Choosing moments to bound the energy of a seven-site cluster with nine bonds in the Hubbard model

The seven sites have one orbital each, and the nine bonds are 1–2–3–4–5–6, 1–3, 1–4, 1–7 and 2–5. The Hamiltonian is H = −t Σ hᵢⱼ + Σ εᵢnᵢ + U Σ nᵢ↑nᵢ↓, where hᵢⱼ = Σσ (c†ᵢσ cⱼσ + h.c.) hops along a bond. Here t = −1 and U = 2, so energies are in units of |t|. The site energy εᵢ is 2 on site 6, and 0 elsewhere.

E₀ is the lowest energy of this finite lattice model with seven electrons. Which of 11 families of constraints raise a lower bound on it most?

Bounds are rounded outwards (lower ones down, upper ones up), and in the table of candidates, shares between 1.5% and 2% are rounded down. Unless stated otherwise, gaps and percentages come from the printed numbers.

The one-electron levels are −2.292, −1.376, −0.179, 0, 0.507, 2.280 and 3.061, so seven free electrons leave an open shell, with one in the orbital at 0, at a total of −7.69. With the interaction, the best determinant found gives E₀ ≤ −4.1302, and a Lanczos vector of spin 1/2 over 1225 determinants gives E₀ ≤ −4.4327. Their difference, 0.3025, serves as the correlation energy.

A ground state chosen with total Sᶻ = ½ makes the matrix ⟨A†B⟩ positive semidefinite for A, B in any list of operators, and has ⟨A†(Σnᵢ − 7)⟩ = ⟨A†(Sᶻ − ½)⟩ = 0, so the least ⟨H⟩ under these conditions is a lower bound. The first list has 1, cᵢσ, nᵢ, nᵢ↑nᵢ↓, cᵢ↑cᵢ↓, the spins Sᵢ and their adjoints. Averaging over the symmetry (2↔4) leaves 223 unknown moments, and the bound is −6.5280. No state has the optimal moments found. They make site 1 empty, single and double with probabilities p₀ = 0.000, p₁ = 1.000 and p₂ = 0.000, for which Cauchy–Schwarz limits √(⟨h₁₂⟩² + ⟨h₁₃⟩² + ⟨h₁₄⟩² + ⟨h₁₇⟩²) to √(8p₁)(√p₀ + √p₂) = 0.00, yet they have √(0.523² + 0.756² + 0.523² + 1.604²) = 1.92.

At site 2 the equations of motion are
  [c₂↑, H] = c₁↑ + c₃↑ + c₅↑ + 2n₂↓c₂↑,
  [n₂↓c₂↑, H] = 2n₂↓c₂↑ + (n₂↓c₁↑ − S⁻₂c₁↓ + c†₁↓c₂↑c₂↓) + (n₂↓c₃↑ − S⁻₂c₃↓ + c†₃↓c₂↑c₂↓) + (n₂↓c₅↑ − S⁻₂c₅↓ + c†₅↓c₂↑c₂↓).
They suggest some of these 11 candidates, each taken together with adjoints, spin-rotated images and i ↔ j:
- Hubbard operators: nᵢ↓cᵢ↑ on the 7 sites
- spin-flip hops: c†ᵢ↑cⱼ↓ on the 9 bonds
- triplet pairs: cᵢ↑cⱼ↑ on the 9 bonds
- spin-dressed electrons: Sᶻᵢcⱼ↑ + S⁻ᵢcⱼ↓ on the 9 bonds
- charge-dressed electrons: nᵢcⱼ↑ on the 9 bonds
- electron triples: cᵢ↑cᵢ↓cⱼ↑ on the 9 bonds
- spin twists: Sᵢ×Sⱼ on the 9 bonds
- distant spin dressings: Sᶻᵢcₖ↑ + S⁻ᵢcₖ↓ on the 8 pairs i, k two bonds apart
- distant pairs: cᵢσ cₖσ′ on the 8 pairs i, k two bonds apart
- two-site density matrices: ρ ⪰ 0 on the 9 bonds
- three-site density matrices: ρ ⪰ 0 on the 14 connected triples

Each round tries every candidate left. The table gives the share of the remaining gap that it closes, and the best is kept. A row ends when its family is kept. Nothing tried in round 6 reaches 2%, so we stop there. Figures for sets whose bounds aren't printed use unrounded values.

candidate | round 1 | round 2 | round 3 | round 4 | round 5 | round 6
Hubbard operators | 78%
spin-flip hops | 5% | 0% | 4% | 0.3% | 2% | 1.5%
triplet pairs | 0.1% | 0% | <0.1% | 0% | <0.1% | 0%
spin-dressed electrons | <0.1% | 75%
charge-dressed electrons | 44% | 31% | 23% | 27% | 25%
electron triples | 0% | 0% | 0.2% | 0.2% | 2% | 0.4%
spin twists | 0% | 0% | 1% | <0.1% | 1% | <0.1%
distant spin dressings | 0% | 45% | 55%
distant pairs | 7% | 0% | 3% | 0% | 0% | 0%
two-site density matrices | 40% | 21% | 7% | 10% | 0% | 0%
three-site density matrices | 68% | 56% | 38% | 32%

round | added | moments | largest block | seconds for the kept set | E₀ ≥ | gap/correlation energy
1 | Hubbard operators | 317 | 17 | 0.1 | −4.8943 | 153%
2 | spin-dressed electrons | 694 | 24 | 0.4 | −4.5465 | 38%
3 | distant spin dressings | 1259 | 35 | 1.8 | −4.4839 | 17%
4 | three-site density matrices | 2237 | 35 | 12 | −4.4675 | 12%
5 | charge-dressed electrons | 2728 | 47 | 15 | −4.4588 | 8.6%

The spin-dressed electrons work together with the Hubbard operators: they raise the bound by under 0.001 in round 1, but by 0.3478 in round 2. Once the Hubbard operators are in, the gain from three-site density matrices falls from 1.430 to 0.258. Leaving one family out of the final set multiplies its gap by 8.1 (Hubbard operators), 3.6 (spin-dressed electrons), 2.2 (distant spin dressings), 1.44 (three-site density matrices) and 1.33 (charge-dressed electrons).

Here are some uncertified moments of the optima found, beside the symmetry-averaged trial state's. Spin correlations are left out where the energy needn't fix them yet.

moment | round 1 | round 2 | round 5 | trial state
⟨n₁⟩ | 1.138 | 1.083 | 1.071 | 1.068
⟨n₂⟩ | 1.066 | 1.062 | 1.057 | 1.055
⟨n₃⟩ | 1.208 | 1.313 | 1.308 | 1.321
⟨n₅⟩ | 1.109 | 1.137 | 1.166 | 1.173
⟨n₆⟩ | 0.386 | 0.382 | 0.410 | 0.405
⟨n₁↑n₁↓⟩ | 0.246 | 0.231 | 0.226 | 0.228
⟨n₂↑n₂↓⟩ | 0.134 | 0.164 | 0.167 | 0.169
⟨n₃↑n₃↓⟩ | 0.273 | 0.378 | 0.381 | 0.395
⟨n₅↑n₅↓⟩ | 0.202 | 0.253 | 0.282 | 0.291
⟨n₆↑n₆↓⟩ | 0.006 | 0.012 | 0.015 | 0.016
⟨h₁₂⟩ | −0.627 | −0.524 | −0.525 | −0.515
⟨h₁₃⟩ | −0.951 | −0.971 | −0.914 | −0.905
⟨h₁₇⟩ | −1.241 | −1.370 | −1.413 | −1.435
⟨h₂₃⟩ | −0.873 | −0.923 | −0.941 | −0.956
⟨h₂₅⟩ | −0.740 | −0.761 | −0.742 | −0.736
⟨S₁·S₂⟩ | – | −0.049 | −0.028 | −0.023
⟨S₁·S₃⟩ | – | −0.145 | −0.112 | −0.108
⟨S₁·S₇⟩ | – | −0.310 | −0.326 | −0.332
⟨S₂·S₃⟩ | – | −0.152 | −0.153 | −0.151

The mean occupations per one-electron orbital, each rounded on its own, are:

level | round 1 | round 2 | round 5 | trial state
−2.292 | 1.989 | 1.975 | 1.969 | 1.969
−1.376 | 1.957 | 1.950 | 1.935 | 1.936
−0.179 | 1.448 | 1.739 | 1.814 | 1.846
0.000 | 1.009 | 1.013 | 1.003 | 1.000
0.507 | 0.537 | 0.225 | 0.175 | 0.149
2.280 | 0.047 | 0.072 | 0.077 | 0.070
3.061 | 0.013 | 0.026 | 0.028 | 0.030

With the multipliers checked in interval arithmetic, the families kept give −4.4588 ≤ E₀ ≤ −4.4327. For other values of U, here is the bracket with the first list and Hubbard operators, and the share of it that one more family closes.

U | −8 | −2 | 1 | 4 | 8 | 16
E₀ ≤ | −27.956 | −11.957 | −5.937 | −2.290 | −0.465 | 0.693
E₀ ≥ | −29.249 | −12.457 | −6.105 | −3.121 | −1.399 | 0.020
spin-flip hops | 2% | 1% | 0% | 0% | 0% | 0%
triplet pairs | 0% | 0% | 0% | 0% | 0% | 0%
spin-dressed electrons | 18% | 17% | 73% | 70% | 74% | 79%
charge-dressed electrons | 35% | 30% | 36% | 18% | 15% | 13%
electron triples | 0% | 0% | 0% | 0% | 0% | 0%
spin twists | 0% | 0% | 0% | 0% | 0% | 0%
distant spin dressings | 16% | 27% | 59% | 26% | 20% | 12%
distant pairs | 0% | 0% | 0% | 0% | 0% | 0%
two-site density matrices | 25% | 11% | 11% | 7% | 6% | 8%
three-site density matrices | 58% | 45% | 53% | 45% | 44% | 48%